Is HgH₂ linear or bent?

Let ρ be the departure of the H–Hg–H angle of HgH₂ from 180°, in radians, and model the bend as motion in a whole plane with radius ρ. In cm⁻¹,

H = −12.3∇² + V, V = 12964ρ² − 3542ρ⁴ + 845ρ⁶.

V was fitted to CCSD(T)/def2-TZVPP energies along a relaxed scan to ρ = 0.8 (rms error under 0.5 cm⁻¹), and K = 12.3 comes from the mass-weighted length of that path's inner part; the rounded numbers define H. Its levels E(n, ℓ) have n radial nodes and angular momentum ℓ. Bound γ = 1 − 4[E(0,1) − E(0,0)]/[E(1,0) − E(0,0)], which is −1 for a harmonic linear molecule and +1 for a rigidly bent one. All claims are about this model, not about experiment.

Bounds, including derived ones, are rounded outwards (lower ones down, upper ones up). Slacks come from the printed numbers.

V is lowest at 180°, with harmonic quantum 2√(12.3·12964) = 798.6. Put t = ρ². The uncertainty relation in sector ℓ is ⟨−∇²⟩⟨t⟩ ≥ (ℓ + 1)², so a line under V(t) gives a bound. V exceeds its tangent at t = b by (−3542 + 1690b + 845t)(t − b)², which is nonnegative only for b ≥ 2.09. For ℓ = 0, b = 2.096 gives −1.05 + 2√(12.3·9252.7386), so E(0,0) ≥ 673. For ℓ = 1, b = 2.096 gives −1.05 + 4√(12.3·9252.7386), so E(0,1) ≥ 1348. For ℓ = 2, b = 2.096 gives −1.05 + 6√(12.3·9252.7386), so E(0,2) ≥ 2023.

From above, the radial function ρ^p exp(−kt) has ⟨tʲ⟩ = (p + 1)…(p + j)/(2k)ʲ and kinetic energy 2Kk(1 + ℓ²/p), or 2Kk at ℓ = 0. For ℓ = 0, p = 0 and k = 16 give kinetic energy 393.6000 and ⟨V⟩ = 405.1250 − 6.9180 + 0.1547, so E(0,0) ≤ 791.962. For ℓ = 1, p = 1 and k = 15.8 give kinetic energy 777.3600 and ⟨V⟩ = 820.5063 − 21.2826 + 0.6427, so E(0,1) ≤ 1577.227. For ℓ = 2, p = 2 and k = 15.7 give kinetic energy 1158.6600 and ⟨V⟩ = 1238.5987 − 43.1093 + 1.6376, so E(0,2) ≤ 2355.788.

Barta's bound, the least local energy Hψ/ψ of a nodeless radial function, can follow the shape of V. The function exp(−8.967t)(1 + 0.323t)^(−22) has local energy

(790.792 + 538.607t + 297.967t² − 503.339t³ + 176.337t⁴ + 88.158t⁵)/(1 + 0.323t)²,

which dips to 790.79 at t = 0 and 790.98 at t = 0.91. The table gives its minimum, checked by Sturm's theorem, and each bound's slack, which is its distance to the opposite bound in the last row of the final table, relative to the zero-point energy 791.9.

ℓ | Barta's function | bound | slack | slack of the tangent | slack from above
0 | exp(−8.967t)(1 + 0.323t)^(−22) | 790.7 | 0.16% | 15% | 0.0020%
1 | ρ exp(−7.1746t)(1 + 0.253t)^(−35) | 1577.104 | 0.010% | 29% | 0.0055%
2 | ρ² exp(−8.264t)(1 + 0.296t)^(−26) | 2355.30 | 0.051% | 42% | 0.010%

E(1,0) has a node, so Barta's bound does not reach it. Write V = −4268.75 + 11097.75ρ² + (683 + 845ρ²)(ρ² − 2.5)², and replace the square of R = ρ² − 2.5 by RPR ≤ R², where P projects on N states of the oscillator in front (and likewise for ρR, with ρ times those states), as Bazley and Fox do. That lowers every level and leaves a finite matrix. With Ritz values from above, in N + 2 states:

N | E(0,0) | E(0,1) | E(0,2) | E(1,0) | γ | time
1 | [−1898, 792] | [−1170, 1578] | [−442, 2356] | [−575, 2350] | no bound | 10 ms
2 | [−295, 792] | [424, 1578] | [1146, 2356] | [792, 2350] | no bound | 10 ms
3 | [791.9413, 791.9459] | [1577.167, 1577.184] | [2355.669, 2355.706] | [1284, 2350] | [−5.4, −1.0] | 10 ms
4 | [791.94587, 791.94589] | [1577.1834, 1577.1835] | [2355.7053, 2355.7055] | [2349.036, 2349.077] | [−1.01720, −1.01713] | 10 ms
5 | [791.94588, 791.94589] | [1577.1834, 1577.1835] | [2355.7054, 2355.7055] | [2349.0758, 2349.0761] | [−1.01715, −1.01714] | 10 ms

So in this model HgH₂ is close to the linear limit. E(1,0) − E(0,2), which is zero for an oscillator, lies in [−6.6297, −6.6293].

Gaps and ratios use the printed bounds unless stated. Intermediate decimals and uncertified values are each rounded from full precision. The verdict uses the row N = 5.